Effective mass along ∇z from the ground state's density, in a body-centred tetragonal lattice with space group I4₁cd

In the infinite continuum, H = −∇² + (∇²√ρ)/√ρ has ground state √ρ, where

ρ = 1 − 0.5 C₁ + 0.8 C₂
C₁ = sin 2x sin y cos z − sin x sin 2y sin z
C₂ = cos x cos y cos 2z

The coordinates are the phases of the reciprocal basis vectors, in which ∇² = ∂x² + ∂y² + 1.5∂z². For small k along ∇z the lowest band is φ|k|². Bound φ = m/m*, which is also a mean-field condensate's superfluid fraction at this density.

Bounds are rounded outwards (lower ones down, upper ones up). Percentages come from the printed numbers.

For periodic u, the state √ρ exp(iκ(z + u)) has energy κ²J, where J = ⟨ρ|∇(z + u)|²⟩ is a mean over the cell. The best u is exact to order κ², so φ = min J/1.5. Subdividing the cell proves 0.17 ≤ ρ ≤ 1.83, so φ ≥ 0.17. By Cauchy–Schwarz, any conserved current also gives a lower bound. A uniform one gives φ ≥ 1/⟨1/ρ⟩ ≥ 0.81, and straight streamlines (Leggett) the mean of each line's harmonic mean, φ ≥ 0.82. At fixed z, ρ averages to 1, so no u(z) improves on φ ≤ 1.

Any u has a residual r = ∇·ρ∇(z + u), and correcting it would lower J by exactly ⟨r (−∇·ρ∇)⁻¹ r⟩. Replacing ρ there by its extremes puts the minimum between J − R/0.17 and J − R/1.83, where R = ⟨r (−∇²)⁻¹ r⟩. These 15 waves are needed, with −∇²f = tf:

wave | t | mean square
f₁ = sin 2x sin y sin z + sin x sin 2y cos z | 6.5 | 1/4
f₂ = cos x cos y sin 2z | 8 | 1/8
f₃ = sin 2x sin y cos z − sin x sin 2y sin z | 6.5 | 1/4
f₄ = cos x cos y cos 2z | 8 | 1/8
f₅ = cos 2x sin 2z − cos 2y sin 2z | 10 | 1/2
f₆ = sin 3x sin 2y sin z − sin 2x sin 3y cos z | 14.5 | 1/4
f₇ = cos 3x cos y cos 2z + cos x cos 3y cos 2z | 16 | 1/4
f₈ = sin 2x sin y cos 3z + sin x sin 2y sin 3z | 18.5 | 1/4
f₉ = cos 4x sin 2z − cos 4y sin 2z | 22 | 1/2
f₁₀ = cos 3x cos 3y cos 2z | 24 | 1/8
f₁₁ = sin 4z | 24 | 1/2
f₁₂ = cos 4x cos 2y sin 2z − cos 2x cos 4y sin 2z | 26 | 1/4
f₁₃ = sin 3x sin 2y sin 3z + sin 2x sin 3y cos 3z | 26.5 | 1/4
f₁₄ = cos 2x sin 4z + cos 2y sin 4z | 28 | 1/2
f₁₅ = cos 2x cos 2y sin 4z | 32 | 1/8

∇z·∇C₁ = −1.5 f₁ and ∇z·∇C₂ = −3 f₂. So u = 0 has r = 0.75 f₁ − 2.4 f₂ and R = 0.75²×(1/4)/6.5 + 2.4²×(1/8)/8 ≈ 0.1116, giving 0.562 ≤ φ ≤ 0.960, which gains nothing from below. Next vary u in f₁ and f₂.

−∇·(C₁∇f₁) = f₄ + (5/8) f₅ − 2 f₇ − (11/8) f₉ + 3 f₁₀ + (13/8) f₁₂
−∇·(C₂∇f₁) = (5/16) f₃ − (13/16) f₆ + (17/16) f₈ + (25/16) f₁₃
−∇·(C₁∇f₂) = −(1/2) f₃ + f₆ + (5/4) f₈ + (7/4) f₁₃
−∇·(C₂∇f₂) = (3/2) f₁₁ + (7/4) f₁₄ + 2 f₁₅

With coefficients c₁ and c₂, J = 1.5 − 0.375 c₁ + 0.6 c₂ + 1.625 c₁² + c₂². Near its minimum, u = 0.12 f₁ − 0.3 f₂ has J ≈ 1.3884 and
r = −0.03 f₁ + 0.045 f₃ + 0.06 f₄ + 0.0375 f₅ − 0.072 f₆ − 0.12 f₇ − 0.2895 f₈ − 0.0825 f₉ + 0.18 f₁₀ + 0.36 f₁₁ + 0.0975 f₁₂ − 0.4125 f₁₃ + 0.42 f₁₄ + 0.48 f₁₅.
Then R ≈ 0.0105 (its largest parts being 30% from f₁₄, 26% from f₁₁ and 15% from f₁₃), so 0.884 ≤ φ ≤ 0.922. The best u has the symmetry of ∇z·∇ρ, and all such waves up to a cutoff give:

symmetrized waves in u | J/1.5 ≤ | φ ≥ | φ ≤ | width/(1 − φ) | time
6 with t ≤ 8 | 0.926 | 0.885 | 0.922 | 44% | 1 ms
18 with t ≤ 18.5 | 0.925 | 0.889 | 0.922 | 39% | 1 ms
43 with t ≤ 32 | 0.9179 | 0.9117 | 0.9173 | 6.7% | 0.2 s
99 with t ≤ 58 | 0.9169 | 0.9148 | 0.9167 | 2.3% | 34 ms
224 with t ≤ 102.5 | 0.91642 | 0.91600 | 0.91638 | 0.45% | 52 ms
499 with t ≤ 174.5 | 0.916318 | 0.916264 | 0.916313 | 0.059% | 0.1 s

So 1.091330 ≤ m*/m ≤ 1.091389. Second order in ρ − 1 gives 1 − 0.1116/1.5, which is provably too high, by about 11% of 1 − φ. Along ∇x, φ lies in [0.9631, 0.9633], so that direction is lighter.

Changing the modulation gives:

ρ | second order | certified φ
1 − 0.25 C₁ + 0.4 C₂ | 0.9814 | [0.9809, 0.9810]
1 + 0.8 C₂ | 0.9400 | [0.9341, 0.9343]
1 − 0.5 C₁ | 0.9856 | [0.9850, 0.9851]